Testing second-order perturbation theory for a linear rotor in an axial field

(a) A linear rotor has H = L² + V with V = −4 cos²θ, in units of its rotational constant. E₀ is its lowest energy with L_z = 1. Let C be the energy through second order in P = V. First order is too high and the second-order term is negative, which suggests E₀ ≥ C. Prove or refute this.
(b) As in (a), with V = −6 cos²θ.

Bounds are rounded outwards (lower ones down, upper ones up), and in the proof C is rounded towards E₀. Gaps and percentages come from the rounded numbers as printed.

(a) Writing ψ = f(θ) sin θ e^(iϕ) turns H into −∇² + V on f, where ∇²f = f″ + 3f′ cot θ, with weight sin³θ, and V gains the constant 2. With c = cos θ ∈ [−1, 1] and the constant 2 included, V = 2 − 4c².

Without P = −4c² the state is φ = 1, at energy 2. Averaging over the normalized measure, ⟨cⁿ⁺²⟩/⟨cⁿ⟩ = (n + 1)/(n + 5) and odd moments vanish, so ⟨c²⟩ = 1/5 and ⟨c⁴⟩ = 3/35. Then the first order is ⟨−4c²⟩ = −4/5. The correction gφ solves −∇²g = 4c² − 4/5, and matching powers gives g = 2c²/5. The second order is
  ⟨g(P + 4/5)⟩ = ⟨−8c⁴/5 + 8c²/25⟩ = −24/175 + 8/125 = −64/875
so C = 2 − 4/5 − 64/875 = 986/875 > 1.12685.

Take f = 1 + c²/2, so that f′ = −c sin θ. Averaging over the normalized measure, ⟨cⁿ⁺²⟩/⟨cⁿ⟩ = (n + 1)/(n + 5) and odd moments vanish, so ⟨c²⟩ = 1/5, ⟨c⁴⟩ = 3/35 and ⟨c⁶⟩ = 1/21. Then
  norm = ⟨c⁴/4 + c² + 1⟩ = 3/140 + 1/5 + 1 = 171/140
  kinetic = ⟨−c⁴ + c²⟩ = −3/35 + 1/5 = 4/35
  potential = ⟨−c⁶ − 7c⁴/2 − 2c² + 2⟩ = −1/21 − 3/10 − 2/5 + 2 = 263/210
and E₀ ≤ (4/35 + 263/210)/(171/140) = 574/513 < 1.11891. That is less than C, so the claim is false.

A valid lower bound. For real W(θ), integrating ‖f′ + Wf‖² by parts gives H = A†A + U, with A = d/dθ + W and U = V + div W − W², where div W = W′ + 3W cot θ. As A†A ≥ 0, E₀ ≥ inf U, and a number lies under U if the difference can be written with no negative term. With W = ac sin θ, U = a²c⁴ + (−a² + 5a − 4)c² + 2 − a, and inf U is largest near a = 0.870. For W = (7c/8) sin θ,
  div W = 35c²/8 − 7/8 and W² = 49c²/64 − 49c⁴/64
  U = 49c⁴/64 − 25c²/64 + 9/8
  U − 43/40 = 49c⁴/64 − 25c²/64 + 1/20 = (49/64)(c² − 25/98)² + 11/62720 ≥ 0
so E₀ ≥ 43/40 = 1.075.

So 1.07500 ≤ E₀ ≤ 1.11891, a gap of 0.86% of the height above the bottom of the well (5.12). Numerically (uncertified) E₀ ≈ 1.118553. On the same scale the lower bound misses it by 0.85%, and the upper by 0.0070%. C ≈ 1.126857 lies above the numerical E₀ by 0.16% of that scale.

(b) With c = cos θ ∈ [−1, 1] and the constant 2 included, V = 2 − 6c².

Without P = −6c² the state is φ = 1, at energy 2. Averaging over the normalized measure, ⟨cⁿ⁺²⟩/⟨cⁿ⟩ = (n + 1)/(n + 5) and odd moments vanish, so ⟨c²⟩ = 1/5 and ⟨c⁴⟩ = 3/35. Then the first order is ⟨−6c²⟩ = −6/5. The correction gφ solves −∇²g = 6c² − 6/5, and matching powers gives g = 3c²/5. The second order is
  ⟨g(P + 6/5)⟩ = ⟨−18c⁴/5 + 18c²/25⟩ = −54/175 + 18/125 = −144/875
so C = 2 − 6/5 − 144/875 = 556/875 > 0.635.

Take f = 1 + c², so that f′ = −2c sin θ. Averaging over the normalized measure, ⟨cⁿ⁺²⟩/⟨cⁿ⟩ = (n + 1)/(n + 5) and odd moments vanish, so ⟨c²⟩ = 1/5, ⟨c⁴⟩ = 3/35 and ⟨c⁶⟩ = 1/21. Then
  norm = ⟨c⁴ + 2c² + 1⟩ = 3/35 + 2/5 + 1 = 52/35
  kinetic = ⟨−4c⁴ + 4c²⟩ = −12/35 + 4/5 = 16/35
  potential = ⟨−6c⁶ − 10c⁴ − 2c² + 2⟩ = −2/7 − 6/7 − 2/5 + 2 = 16/35
and E₀ ≤ (16/35 + 16/35)/(52/35) = 8/13 < 0.616. That is less than C, so the claim is false.

A valid lower bound. With W = (bc³ + ac) sin θ, U = b²c⁸ + (2ab − b²)c⁶ + (a² − 2ab + 7b)c⁴ + (−a² + 5a − 3b − 6)c² + 2 − a, and inf U is largest near a = 1.38 and b = −0.236. For W = (11c/8 − 9c³/40) sin θ,
  div W = −63c⁴/40 + 151c²/20 − 11/8 and W² = −81c⁸/1600 + 1071c⁶/1600 − 803c⁴/320 + 121c²/64
  U = 81c⁸/1600 − 1071c⁶/1600 + 299c⁴/320 − 109c²/320 + 5/8
  U − 117/200 = (c² − 1/4)²[(1 − c²)(1899/3200 − 81c²/1600) + 403/25600] + 27c²/6400 + 789/409600 ≥ 0
so E₀ ≥ 117/200 = 0.585.

So 0.585 ≤ E₀ ≤ 0.616, a gap of 0.47% of the height above the bottom of the well (6.61). Numerically (uncertified) E₀ ≈ 0.6067. On the same scale the lower bound misses it by 0.33%, and the upper by 0.14%. C ≈ 0.6354 lies above the numerical E₀ by 0.43% of that scale.